A sum of squares for a Heisenberg magnet on an infinite chain of period four

Site i has spin sᵢ and spin vector Sᵢ (ħ = 1). H is the sum of h over all shifts of the site numbers by multiples of 4. Enclose the ground-state energy per cell, e₀, for
  (a) h = 4S₁·S₂ + 2S₂·S₃ + 2S₃·S₄ + 3S₄·S₅, with all spins 1/2
  (b) h = S₁·S₂ + 3S₂·S₃ + S₃·S₄ + S₄·S₅, with all spins 1/2

Bounds are rounded outwards (lower ones down, upper ones up). Percentages come from the rounded numbers as printed.

(a) The aim is to write the energy as a constant plus squares A†A, whose means cannot be negative. Write [i j] for 4Sᵢ·Sⱼ. For spins ½, [i j]² = 3 − 2[i j] and [i j][j k] + [j k][i j] = 2[i k]. H is unchanged by shifts. Average the ground state over them, and write ≃ between operators that then have equal means. Let K = 4h = 4[1 2] + 2[2 3] + 2[3 4] + 3[4 5], and take
  A₁ = 4 + [2 3] + [3 4]
    A₁² = 22 + 6[2 3] + 6[3 4] + 2[2 4]
  A₂ = 11 + 2[4 5] + 3[5 6]
    A₂² = 160 + 36[4 5] + 48[5 6] + 12[4 6] ≃ 160 + 36[4 5] + 48[1 2] + 12[4 6]
Let W = 4A₁² + A₂², and compare it with the energy term by term:
operator | coefficient in W | in 12K
[1 2] | 48 | 48
[2 3] | 4·6 = 24 | 24
[3 4] | 4·6 = 24 | 24
[4 5] | 36 | 36
[2 4] | 4·2 = 8 | 0
[4 6] | 12 | 0
1 | 4·22 + 160 = 248 | 0
So 12K ≃ W − 248 − 8[2 4] − 12[4 6]. As ⟨W⟩ ≥ 0 and each bracket is −3 or 1, 4e₀ ≥ (−248 − 8 − 12)/12 = −67/3 ≥ −22.3334.

For an upper bound, take the state, repeated every four sites, with
  the singlets S₁·S₂ = S₃·S₄ = −3/4
A bond between separate factors of the state gives ⟨Sᵢᶻ⟩⟨Sⱼᶻ⟩. This gives ⟨h⟩ = 4·(−3/4) + 2·(−3/4) = −9/2 = −4.5.

Hence −5.5834 ≤ e₀ ≤ −4.5, a gap of 24% of the trial energy's depth below the spectrum's mean (at 0). A ring of 12 sites gives −5.060 (uncertified).

(b) Average as before. Let K = 4h = [1 2] + 3[2 3] + [3 4] + [4 5], and take
  A₁ = 3 + [2 3] + [2 4] + [3 4]
    A₁² = 18 + 6[2 3] + 6[2 4] + 6[3 4]
  A₂ = 13 + [1 2] + 4[2 3] − 2[2 4]
    A₂² = 232 + 24[1 2] + 72[2 3] − 60[2 4] + 8[1 3] − 4[1 4] − 16[3 4]
  A₃ = 2[1 3] + [3 4]
    A₃² = 15 − 8[1 3] + 4[1 4] − 2[3 4]
  A₄ = 7 + 2[4 5] + [5 6]
    A₄² = 64 + 20[4 5] + 12[5 6] + 4[4 6] ≃ 64 + 20[4 5] + 12[1 2] + 4[4 6]
Let W = 42A₁² + 4A₂² + 4A₃² + 7A₄²:
operator | in W | in 180K
[1 2] | 4·24 + 7·12 = 180 | 180
[2 3] | 42·6 + 4·72 = 540 | 540
[3 4] | 42·6 + 4·(−16) + 4·(−2) = 180 | 180
[4 5] | 7·20 = 140 | 180
[2 4] | 42·6 + 4·(−60) = 12 | 0
[1 3] | 4·8 + 4·(−8) = 0 | 0
[1 4] | 4·(−4) + 4·4 = 0 | 0
[4 6] | 7·4 = 28 | 0
1 | 42·18 + 4·232 + 4·15 + 7·64 = 2192 | 0
So 180K ≃ W − 2192 + 40[4 5] − 12[2 4] − 28[4 6]. Thus 4e₀ ≥ (−2192 − 120 − 12 − 28)/180 = −196/15 ≥ −13.0667.

For an upper bound, take the state, repeated every four sites, with
  the singlets S₂·S₃ = S₄·S₅ = −3/4
This gives ⟨h⟩ = 3·(−3/4) − 3/4 = −3.

Hence −3.2667 ≤ e₀ ≤ −3, a gap of 8.9% of the trial energy's depth below the spectrum's mean (at 0). A ring of 12 sites gives −3.109.